How few T2′ squares a good lower bound needs

Example 1: hydrogen peroxide with its O1–O2–H4 angle at 80°, in 6-31G*

Hydrogen peroxide (H₂O₂, SMILES OO, with its heavy atoms numbered from the left), with its O1–O2–H4 angle set to 80°. Its nuclei are fixed at these points, in Å:
O1 0.122 0.679 0
O2 −0.13 −0.719 0
H3 −0.771 1.045 0
H4 0.836 −0.723 0
We keep 14 electrons in 30 localized RHF/6-31G* orbitals, and freeze 4 core electrons. Filled in Hartree–Fock: 1 = sp(O1), 2 = pz(O1), 3 = σ(O1–O2), 4 = σ(O1–H3), 5 = sp(O2), 6 = pz(O2), 7 = σ(O2–H4). Empty: 8 = σ*(O1–O2), 9 = σ*(O1–H3), 10 = σ*(O2–H4). Outer (empty, and beyond the valence shells): 11–19 = s, px, py, pz, dxy, dyz, dz², dxz, dx²−y² on O1; 20–28 = s, px, py, pz, dxy, dyz, dz², dxz, dx²−y² on O2; 29 = s on H3; 30 = s on H4.

H is the Hamiltonian in these orbitals, defined by its integrals rounded to doubles, and E₀ is its lowest singlet energy, in this finite basis and not the continuum. Energies are in millihartree, measured from the Hartree–Fock energy, rounded to −150.74237 hartree. Hartree–Fock means the solution that our iterations reach, which need not be the lowest. Bounds are proved, rounding errors included, and other numbers are only computed. The bounds are rounded outwards, and the windows between them come from the printed numbers, as do percentages. A solve can stop short of its optimum, usually by under 0.1 millihartree, so two solves of the same program can differ slightly.

A lower bound L comes from a semidefinite program that writes H − L as a sum of squares, plus terms that vanish at this electron number and spin. The P, Q and G conditions supply the squares O†O in which O is a sum of terms a_p a_q (P), of terms a†_p a†_q (Q), or of terms a†_p a_q and a constant (G). The T2′ condition supplies (C + u)†(C + u) + (C + v)(C + v)†, whose three-body parts cancel. Here C is a sum of cubic terms a†_p a_q a_r, and u and v are sums of single annihilators. We use the doublet part of T2′, in which C has spin ½ and is a sum of terms E_pq a_r, where E_pq = a†_p↑ a_q↑ + a†_p↓ a_q↓. The dual program minimizes the energy over one- and two-electron density matrices that give the vanishing terms a zero mean and no allowed square a negative one. No real state need have these relaxed density matrices. A square's mean is a quadratic form in its coefficients, so each condition says that this form's matrix has no negative eigenvalue. To write it, we normal-order the terms with respect to Hartree–Fock, and count distinct products of spin-orbital operators as orthonormal.

An upper bound comes from a trial state, for which we try two or more choices of orbitals and starting point, suggested by a rough solve with T2′, and keep the most promising. Apart from the bound, we compute the state's second-order perturbation correction, from a random sample of its terms if there are too many to sum.

A selected-CI trial state of about 500,000 determinants in localized orbitals gives E₀ ≤ −380.5, and second-order perturbation theory would lower its energy by 5.0. P, Q and G give E₀ ≥ −486.6, so the window between the bounds is 106.1 wide.

With T2′ in full, E₀ ≥ −388.5, a window of 8.0. The certificate isn't unique, since a conserved quantity such as N̂ times an annihilator can be moved between C and u and v. We move all of those out of C, which makes its coefficients traceless. We count a doublet of squares as one, and call the sum of its squared coefficients its weight. The certificate then has 34 orthogonal T2′ squares that weigh over 1 millihartree, and their weights are 5900, 5300, 5000, 4800, 4500, 4200, 3800, 3300, 3300, 3200, 3200, 3000, 2400, 2400, 2200, 2100, 2100, 2100, 1900, 1800, 1700, 1700, 1400, 1100, 880, 740, 480, 360, 230, 170, 68, 35, 29 and 4.8. That count can be set by how many squares our solver starts with (one for each orbital and four more), and need not be what the optimum requires.

A solver that stores the squares themselves pays for each one, so we now limit their number, and leave P, Q and G unlimited. The problem is no longer convex, so these bounds are proved but may not be the best at each rank. Each new square starts from a lowest eigenvector of the whole T2′ matrix at the present relaxed density matrices, and then all the squares are optimized again. We try the ranks 1 to 6, 8, 10 and 13, and stop early if we have 98.5% of the gain of T2′ in full. Eigenvalues are in thousandths. We rotate the squares among themselves so that their u and v are concentrated on few orbitals, and show their largest coefficients, in √hartree, for annihilators of spin up and with the doublet's whole weight. We show them up to rank 6, and at the last rank. E(p,q) is E_pq.

Rank 1. The lowest eigenvalues beforehand are −25.4, −22.5, −20.5, −20.2 and −19.7.
Square 1 weighs 12000: v = 0.48 a3 + …, C = −0.32 E(11,16) a16 − 0.31 E(11,17) a17 − 0.30 E(11,18) a18 + …
This gives E₀ ≥ −459.8, a window of 79.3, and gains 26.8.

Rank 2. The lowest eigenvalues beforehand are −18.2, −16.0, −15.1, −14.6 and −12.8.
Square 1 weighs 14000: v = 0.16 a1 + 0.08 a7 − 0.07 a4 + …, u = 0.06 a8 − 0.05 a28 + …, C = −0.39 E(18,1) a18 + 0.38 E(17,18) a2 − 0.33 E(18,17) a2 + …
Square 2 weighs 5900 and is led by σ(O1–O2): v = 0.98 a3 + …, u = 0.45 a28 + 0.44 a19 − 0.34 a20 − 0.30 a11 + …, C = −0.16 E(17,16) a2 − 0.15 E(26,27) a6 − 0.12 E(18,15) a2 + …
This gives E₀ ≥ −443.5, a window of 63.0, and gains 16.3.

Rank 3. The lowest eigenvalues beforehand are −13.2, −12.4, −11.7, −11.0 and −8.8.
Square 1 weighs 15000: v = 0.16 a1 + 0.09 a7 − 0.06 a4 + …, u = 0.06 a8 − 0.05 a19 + …, C = 0.41 E(17,18) a2 − 0.41 E(18,1) a18 − 0.36 E(18,17) a2 + …
Square 2 weighs 5700 and is led by σ(O1–O2): v = 1.00 a3 + …, u = 0.51 a19 + 0.49 a28 + 0.34 a17 − 0.33 a20 + …, C = −0.14 E(26,27) a6 − 0.12 E(15,19) a3 − 0.11 E(17,16) a2 + …
Square 3 weighs 3500 and is led by outer dyz(O1): v = 0.50 a2 + 0.36 a6 + …, u = 1.09 a16 − 0.58 a25 − 0.27 a14 + …, C = −0.12 E(27,6) a27 − 0.11 E(18,2) a18 − 0.09 E(17,2) a17 + …
This gives E₀ ≥ −436.0, a window of 55.5, and gains 7.5.

Rank 4. The lowest eigenvalues beforehand are −11.4, −10.2, −9.8, −8.7 and −8.1.
Square 1 weighs 13000: v = 0.13 a1 − 0.13 a4 + 0.06 a3 + …, u = 0.07 a8 − 0.06 a19 + …, C = 0.49 E(17,18) a2 − 0.43 E(18,17) a2 − 0.41 E(18,1) a18 + …
Square 2 weighs 5200 and is led by σ(O1–O2): v = 1.01 a3 + …, u = 0.97 a19 + 0.51 a17 + 0.49 a28 − 0.36 a11 + …, C = −0.11 E(26,27) a6 − 0.11 E(3,8) a8 + 0.09 E(27,26) a6 + …
Square 3 weighs 4900 and is led by outer dxy(O1): v = 1.02 a7 + 0.59 a5 + …, u = 1.12 a15 − 0.40 a24 − 0.29 a12 + …, C = −0.10 E(20,6) a23 − 0.10 E(28,5) a28 + 0.09 E(24,24) a24 + …
Square 4 weighs 4800 and is led by outer dyz(O1): v = −0.85 a4 − 0.80 a1 − 0.35 a3 + …, u = 1.33 a16 − 0.35 a14 + …, C = 0.09 E(11,2) a14 + 0.08 E(18,4) a18 − 0.07 E(19,19) a17 + …
This gives E₀ ≥ −422.8, a window of 42.3, and gains 13.2.

Rank 5. The lowest eigenvalues beforehand are −9.1, −8.7, −7.4, −6.6 and −5.7.
Square 1 weighs 12000: v = 0.15 a1 − 0.15 a4 + 0.08 a3 + …, u = 0.07 a8 − 0.06 a19 + …, C = 0.48 E(17,18) a2 − 0.44 E(18,17) a2 − 0.42 E(18,1) a18 + …
Square 2 weighs 4900 and is led by outer dx²−y²(O1): v = 1.00 a3 + …, u = 1.06 a19 + 0.55 a17 − 0.35 a11 − 0.34 a22 + …, C = −0.11 E(3,8) a8 + 0.10 E(13,2) a14 − 0.10 E(22,6) a23 + …
Square 3 weighs 4900 and is led by outer dxy(O1): v = 1.07 a7 + 0.36 a5 + …, u = 1.20 a15 − 0.29 a24 − 0.26 a12 + …, C = −0.16 E(27,26) a6 + 0.13 E(26,27) a6 − 0.10 E(27,7) a27 + …
Square 4 weighs 4900 and is led by outer dyz(O1): v = −0.89 a4 − 0.79 a1 − 0.39 a3 + …, u = 1.34 a16 − 0.33 a14 + …, C = 0.09 E(11,2) a14 + 0.08 E(18,4) a18 − 0.07 E(19,19) a17 + …
Square 5 weighs 4200 and is led by sp(O2): v = 0.94 a5 + 0.25 a3 + …, u = 0.72 a28 + 0.38 a26 − 0.34 a24 + …, C = 0.26 E(27,26) a6 − 0.24 E(26,27) a6 + 0.16 E(28,27) a6 + …
This gives E₀ ≥ −417.6, a window of 37.1, and gains 5.2.

Rank 6. The lowest eigenvalues beforehand are −6.9, −6.6, −5.8, −4.0 and −3.4.
Square 1 weighs 12000: v = 0.13 a4 − 0.12 a1 − 0.10 a3 − 0.07 a6 + …, u = −0.08 a8 + …, C = −0.49 E(17,18) a2 + 0.47 E(18,17) a2 + 0.46 E(18,1) a18 + …
Square 2 weighs 5000 and is led by outer dyz(O1): v = −0.72 a1 − 0.67 a4 − 0.39 a3 − 0.34 a5 + …, u = 1.58 a16 + …, C = 0.08 E(11,2) a14 − 0.06 E(18,2) a18 + 0.06 E(17,1) a17 + …
Square 3 weighs 4900 and is led by outer dxy(O2): v = −1.09 a7 − 0.28 a5 + …, u = 1.36 a24 + 0.38 a25 + …, C = 0.19 E(27,26) a6 − 0.15 E(26,27) a6 − 0.10 E(30,30) a10 + …
Square 4 weighs 4700 and is led by outer dx²−y²(O1): v = 0.79 a3 − 0.28 a4 + …, u = 1.38 a19 + 0.71 a17 + …, C = −0.10 E(3,8) a8 + 0.09 E(13,2) a14 + 0.08 E(13,1) a11 + …
Square 5 weighs 4700 and is led by outer dx²−y²(O2): v = 0.89 a5 + …, u = 0.94 a28 + 0.61 a25 + 0.47 a26 + 0.39 a13 + …, C = 0.19 E(27,26) a6 − 0.18 E(26,27) a6 + 0.12 E(28,27) a6 + …
Square 6 weighs 4600 and is led by outer dxy(O1): v = −0.63 a4 − 0.48 a3 − 0.43 a2 + …, u = 1.58 a15 + …, C = 0.07 E(18,2) a18 + 0.06 E(17,18) a1 + 0.06 E(14,2) a15 + …
This gives E₀ ≥ −412.6, a window of 32.1, and gains 5.0.

Rank 8. The lowest eigenvalues beforehand are −6.0, −5.3, −3.4, −3.2 and −2.7.
This gives E₀ ≥ −405.8, a window of 25.3, and gains 6.8.

Rank 10. The lowest eigenvalues beforehand are −2.3, −2.1, −2.0, −1.8 and −1.7.
This gives E₀ ≥ −401.9, a window of 21.4, and gains 3.9.

Rank 13. The lowest eigenvalues beforehand are −2.0, −1.8, −1.5, −1.3 and −1.3.
Square 1 weighs 9200: v = 0.07 a7 + 0.06 a1 + 0.05 a5 + …, u = 0.09 a22 − 0.07 a26 + …, C = −0.38 E(23,6) a26 + 0.36 E(17,18) a2 − 0.33 E(18,17) a2 + …
Square 2 weighs 4700 and is led by outer dxy(O2): v = −0.83 a7 + …, u = 1.78 a24 + …, C = −0.10 E(30,30) a10 − 0.09 E(21,20) a5 − 0.09 E(21,23) a6 + …
Square 3 weighs 4100 and is led by outer dx²−y²(O1): u = 1.84 a19 + …, C = 0.07 E(12,29) a4 + 0.06 E(1,1) a1 + 0.04 E(18,17) a18 + …
Square 4 weighs 4100 and is led by outer dx²−y²(O2): u = 1.65 a28 + 0.79 a26 + …, C = 0.05 E(7,7) a7 − 0.04 E(21,30) a7 + 0.04 E(10,10) a7 + …
Square 5 weighs 4000 and is led by outer dxy(O1): u = 1.85 a15 + …, C = 0.04 E(16,2) a17 − 0.04 E(1,1) a8 − 0.04 E(1,1) a3 + …
Square 6 weighs 4000 and is led by σ(O1–O2): v = 1.08 a3 + …, u = 0.70 a22 + 0.52 a11 − 0.37 a13 + 0.36 a20 + …, C = 0.14 E(23,6) a26 + 0.13 E(6,6) a8 − 0.12 E(3,8) a8 + …
Square 7 weighs 4000 and is led by outer dyz(O2): u = 1.87 a25 + …, C = −0.07 E(26,27) a26 + 0.05 E(27,27) a6 + 0.04 E(27,26) a26 + …
Square 8 weighs 3900 and is led by outer dz²(O2): v = 0.99 a5 + 0.63 a7 + …, u = 1.00 a26 + 0.54 a20 + 0.27 a11 + …, C = −0.11 E(26,27) a6 + 0.09 E(20,23) a6 − 0.09 E(20,6) a23 + …
Square 9 weighs 3900 and is led by outer dyz(O1): u = 1.89 a16 + …, C = −0.06 E(16,2) a14 + 0.06 E(16,14) a2 − 0.04 E(15,17) a2 + …
Square 10 weighs 3900 and is led by outer dz²(O1): v = 0.87 a1 + …, u = 1.35 a17 + 0.43 a12 + 0.28 a11 + …, C = −0.09 E(18,2) a17 − 0.09 E(17,17) a17 − 0.08 E(18,18) a1 + …
Square 11 weighs 3700 and is led by σ(O1–H3): v = 1.12 a4 + 0.36 a1 + 0.23 a3 + …, u = −1.02 a13 − 0.28 a12 + …, C = −0.11 E(11,2) a14 + 0.10 E(29,29) a9 − 0.10 E(9,9) a4 + …
Square 12 weighs 3500 and is led by outer dxz(O2): v = 0.56 a6 + 0.32 a7 + …, u = 1.52 a27 + …, C = −0.09 E(26,27) a26 − 0.08 E(5,5) a6 + 0.07 E(21,23) a26 + …
Square 13 weighs 3300 and is led by outer dxz(O1): v = −0.62 a2 + 0.38 a1 + …, u = 1.30 a18 − 0.45 a14 + …, C = 0.10 E(14,2) a14 − 0.10 E(17,18) a17 + 0.09 E(14,2) a18 + …
This gives E₀ ≥ −397.5, a window of 17.0, and gains 4.4.

Of the 98.1 that T2′ can gain, rank 1 gets 27%, rank 5 gets 70% and rank 13 gets 91%.

Example 2: [H₂B···H···CH₂OH]⁺ with H1 1.17 Å from B and 2.39 Å from C (singlet), in the valence orbitals of 6-31G

The definitions and methods carry over from above, with every symbol now referring to this example.

The reacting complex [H₂B···H···CH₂OH]⁺, with H1 1.17 Å from B and 2.39 Å from C, in a straight line. Its nuclei are fixed at these points, in Å:
H1 −0.001 −0.127 −1.517
B 0.008 0.122 −2.66
H3 −0.08 −0.735 −3.443
H4 0.104 1.227 −3.015
C −0.018 −0.636 0.818
O 0.098 0.524 1.604
H7 0.847 −1.255 1.051
H8 −0.929 −1.196 1.054
H9 −0.653 1.1 1.426
We keep 18 electrons in 18 localized RHF/6-31G valence orbitals, freeze 6 core electrons and leave out everything beyond the span of the intrinsic atomic orbitals (built on a minimal ANO-RCC basis). Filled in Hartree–Fock: 1 = σ(H1–B), 2 = σ(B–H3), 3 = σ(B–H4), 4 = σ(C–O), 5 = π(C–O), 6 = σ(C–H7), 7 = σ(C–H8), 8 = sp(O), 9 = σ(O–H9). Empty: 10 = σ*(H1–B), 11 = p(B), 12 = σ*(B–H3), 13 = σ*(B–H4), 14 = σ*(C–O), 15 = π*(C–O), 16 = σ*(C–H7), 17 = σ*(C–H8), 18 = σ*(O–H9).

Energies are in millihartree, measured from the Hartree–Fock energy, rounded to −140.40181 hartree.

A selected-CI trial state of about 1 million determinants in localized orbitals gives E₀ ≤ −189.6, and second-order perturbation theory would lower its energy by 0.04. P, Q and G give E₀ ≥ −240.8, so the window between the bounds is 51.2 wide.

With T2′ in full, E₀ ≥ −191.4, a window of 1.8. The certificate then has 21 orthogonal T2′ squares that weigh over 1 millihartree, and their weights are 2100, 1700, 1500, 1500, 1400, 1200, 1200, 1100, 1000, 940, 770, 750, 670, 600, 520, 350, 210, 130, 59, 35 and 1.1.

Rank 1. The lowest eigenvalues beforehand are −38.8, −31.2, −28.6, −28.3 and −27.4.
Square 1 weighs 2100 and is led by σ*(C–O): v = 0.60 a6 + 0.59 a7 + 0.23 a4 + …, u = 0.71 a14 + …, C = −0.11 E(9,9) a4 + 0.10 E(4,14) a4 − 0.09 E(8,8) a4 + …
This gives E₀ ≥ −225.3, a window of 35.7, and gains 15.5.

Rank 2. The lowest eigenvalues beforehand are −31.5, −29.3, −27.1, −25.9 and −23.6.
Square 1 weighs 6800: v = 0.09 a5 + 0.06 a9 + 0.04 a14 + …, u = 0.14 a14 + 0.05 a5 + …, C = −0.54 E(9,9) a9 − 0.47 E(18,18) a9 − 0.45 E(10,10) a10 + …
Square 2 weighs 2000 and is led by σ*(C–H8): v = −0.68 a7 − 0.53 a6 − 0.22 a4 + …, u = 0.83 a17 + …, C = 0.11 E(7,7) a7 + 0.11 E(16,16) a6 − 0.09 E(7,17) a7 + …
This gives E₀ ≥ −209.9, a window of 20.3, and gains 15.4.

Rank 3. The lowest eigenvalues beforehand are −14.0, −11.5, −11.1, −11.1 and −10.8.
Square 1 weighs 5900: v = 0.14 a5 + 0.08 a4 + 0.06 a9 + …, u = 0.14 a14 + 0.05 a10 + …, C = −0.51 E(10,10) a10 − 0.31 E(9,9) a18 + 0.30 E(13,12) a2 + …
Square 2 weighs 5100: v = −0.05 a2 + 0.05 a7 + 0.04 a5 − 0.03 a6 + …, u = 0.12 a10 + …, C = 0.44 E(9,9) a9 + 0.43 E(18,18) a9 − 0.35 E(16,16) a16 + …
Square 3 weighs 1800 and is led by σ*(C–H8): v = −0.64 a7 − 0.54 a6 − 0.19 a4 + …, u = 0.85 a17 + …, C = 0.07 E(17,7) a7 + 0.06 E(6,7) a17 + 0.06 E(14,14) a14 + …
This gives E₀ ≥ −203.6, a window of 14.0, and gains 6.3.

Rank 4. The lowest eigenvalues beforehand are −9.6, −8.0, −7.6, −7.3 and −7.1.
Square 1 weighs 4700: v = 0.16 a5 + 0.06 a4 + 0.05 a1 + …, u = 0.14 a14 + 0.11 a10 + …, C = −0.40 E(10,10) a10 − 0.28 E(11,11) a10 − 0.25 E(9,9) a18 + …
Square 2 weighs 4500: v = −0.04 a3 + 0.03 a7 + …, u = 0.05 a10 + 0.03 a16 − 0.03 a5 + …, C = 0.42 E(9,9) a9 + 0.42 E(18,18) a9 − 0.41 E(12,12) a2 + …
Square 3 weighs 3500: v = 0.10 a1 − 0.09 a4 + 0.09 a2 + 0.05 a6 + …, u = −0.07 a15 + …, C = −0.33 E(10,10) a10 − 0.28 E(12,2) a12 − 0.27 E(10,1) a10 + …
Square 4 weighs 1700 and is led by σ*(C–H8): v = −0.68 a7 − 0.52 a6 − 0.22 a4 + …, u = 0.85 a17 + …, C = 0.06 E(17,7) a7 + 0.06 E(16,7) a16 + 0.05 E(6,7) a17 + …
This gives E₀ ≥ −200.7, a window of 11.1, and gains 2.9.

Rank 5. The lowest eigenvalues beforehand are −6.2, −5.5, −5.1, −4.7 and −4.6.
Square 1 weighs 4100: v = −0.04 a9 − 0.03 a5 − 0.02 a6 + …, u = 0.05 a10 − 0.02 a5 + …, C = −0.40 E(12,12) a2 + 0.38 E(18,18) a18 + 0.36 E(9,9) a9 + …
Square 2 weighs 3900: v = 0.15 a5 + 0.08 a7 + …, u = 0.14 a10 − 0.07 a15 + 0.05 a5 + …, C = −0.29 E(11,11) a10 − 0.28 E(10,10) a1 + 0.27 E(16,6) a16 + …
Square 3 weighs 3700: v = −0.07 a2 − 0.07 a1 − 0.06 a6 + …, u = 0.08 a15 + 0.05 a18 + …, C = 0.54 E(10,10) a10 + 0.31 E(9,18) a9 + 0.29 E(16,6) a16 + …
Square 4 weighs 1700 and is led by σ*(C–H8): v = −0.67 a7 − 0.49 a6 + …, u = 0.89 a17 + …, C = −0.07 E(17,7) a17 + 0.07 E(17,7) a7 + 0.05 E(6,6) a6 + …
Square 5 weighs 1700 and is led by σ(C–O): v = 0.83 a4 + 0.17 a6 + 0.17 a8 + 0.17 a5 + …, u = −0.72 a14 + …, C = −0.09 E(9,9) a8 − 0.09 E(8,8) a9 + 0.07 E(18,18) a14 + …
This gives E₀ ≥ −198.4, a window of 8.8, and gains 2.3.

Rank 6. The lowest eigenvalues beforehand are −4.5, −4.0, −3.7, −3.6 and −3.1.
Square 1 weighs 3600: v = 0.07 a1 + …, u = 0.02 a11 + …, C = −0.41 E(12,12) a2 + 0.39 E(18,18) a18 − 0.34 E(13,13) a3 + …
Square 2 weighs 3400: v = 0.14 a5 + 0.07 a1 + 0.07 a7 + …, u = −0.06 a15 + 0.06 a5 + …, C = 0.28 E(16,6) a16 + 0.25 E(12,3) a13 + 0.24 E(13,2) a12 + …
Square 3 weighs 3200: v = −0.06 a6 − 0.05 a2 + …, u = 0.07 a15 − 0.06 a16 + 0.06 a18 + …, C = 0.32 E(18,18) a18 + 0.32 E(9,18) a9 + 0.31 E(6,6) a6 + …
Square 4 weighs 1800 and is led by σ(C–O): v = 0.86 a4 + 0.27 a8 + 0.18 a9 + …, u = −0.74 a14 + …, C = −0.08 E(9,9) a8 − 0.07 E(8,8) a9 + 0.07 E(8,8) a4 + …
Square 5 weighs 1800 and is led by σ*(C–H8): v = −0.69 a7 − 0.51 a6 + …, u = 0.89 a17 + …, C = 0.07 E(17,7) a7 − 0.07 E(17,7) a17 + 0.06 E(6,6) a6 + …
Square 6 weighs 1600 and is led by σ*(H1–B): v = −0.33 a1 − 0.31 a2 − 0.31 a3 + …, u = 1.05 a10 + …, C = 0.10 E(13,12) a13 + 0.09 E(10,10) a1 + 0.08 E(10,1) a1 + …
This gives E₀ ≥ −196.7, a window of 7.1, and gains 1.7.

Rank 8. The lowest eigenvalues beforehand are −3.6, −3.1, −2.6, −2.6 and −2.2.
This gives E₀ ≥ −194.8, a window of 5.2, and gains 1.9.

Rank 10. The lowest eigenvalues beforehand are −1.7, −1.7, −1.5, −1.4 and −1.4.
This gives E₀ ≥ −193.3, a window of 3.7, and gains 1.5.

Rank 13. The lowest eigenvalues beforehand are −1.2, −1.1, −1.1, −1.0 and −0.8.
Square 1 weighs 2000 and is led by σ(O–H9): v = 0.95 a9 + 0.35 a8 + 0.30 a4 + …, u = −0.85 a18 + …, C = −0.10 E(9,9) a18 − 0.07 E(9,18) a18 − 0.06 E(8,8) a9 + …
Square 2 weighs 1700 and is led by σ*(B–H4): v = 0.24 a1 + …, u = 1.19 a13 + …, C = 0.09 E(13,3) a3 − 0.09 E(13,13) a3 + 0.09 E(3,3) a13 + …
Square 3 weighs 1700 and is led by σ*(B–H3): u = 1.18 a12 + …, C = 0.09 E(12,2) a2 − 0.09 E(12,12) a2 + 0.09 E(2,2) a12 + …
Square 4 weighs 1600: v = 0.09 a3 + 0.08 a2 − 0.05 a1 + …, u = 0.03 a11 − 0.02 a5 + …, C = 0.28 E(11,11) a1 + 0.19 E(11,1) a11 + 0.16 E(11,11) a11 + …
Square 5 weighs 1600 and is led by σ*(H1–B): u = 1.16 a10 + …, C = 0.08 E(10,1) a1 + 0.08 E(1,1) a10 + 0.07 E(1,1) a1 + …
Square 6 weighs 1500 and is led by σ(C–O): v = 0.94 a4 + 0.29 a8 + …, u = −0.41 a14 + …, C = 0.08 E(9,9) a14 − 0.07 E(6,6) a14 + 0.07 E(18,18) a14 + …
Square 7 weighs 1300 and is led by σ*(C–H7): v = −0.34 a8 + …, u = 1.03 a16 + …, C = −0.09 E(16,6) a16 + 0.08 E(16,6) a6 − 0.07 E(16,16) a6 + …
Square 8 weighs 1200 and is led by σ*(C–H8): v = −0.24 a8 + …, u = 1.01 a17 + …, C = 0.08 E(17,7) a7 − 0.08 E(17,7) a17 + 0.07 E(7,7) a17 + …
Square 9 weighs 1100: v = −0.04 a1 − 0.04 a8 + …, u = 0.17 a15 − 0.04 a5 + …, C = −0.22 E(11,11) a11 − 0.12 E(13,2) a12 + 0.12 E(17,17) a15 + …
Square 10 weighs 1000: v = 0.23 a5 − 0.06 a8 + 0.06 a3 + 0.05 a2 + …, C = 0.17 E(11,3) a11 + 0.16 E(8,8) a15 + 0.15 E(4,4) a15 + …
Square 11 weighs 950 and is led by σ*(C–O): v = 0.41 a5 + …, u = 0.63 a14 + …, C = 0.10 E(8,8) a15 − 0.10 E(7,7) a15 − 0.09 E(6,6) a15 + …
Square 12 weighs 900 and is led by σ(C–H8): v = 0.80 a7 − 0.23 a8 + …, C = −0.15 E(17,17) a7 − 0.10 E(7,7) a7 − 0.06 E(4,4) a14 + …
Square 13 weighs 870 and is led by σ(C–H7): v = 0.78 a6 + …, u = 0.19 a14 + …, C = −0.17 E(16,16) a6 − 0.10 E(6,6) a6 − 0.06 E(16,6) a16 + …
This gives E₀ ≥ −192.0, a window of 2.4, and gains 1.3.

Of the 49.4 that T2′ can gain, rank 1 gets 31%, rank 3 gets 75% and rank 8 gets 93%.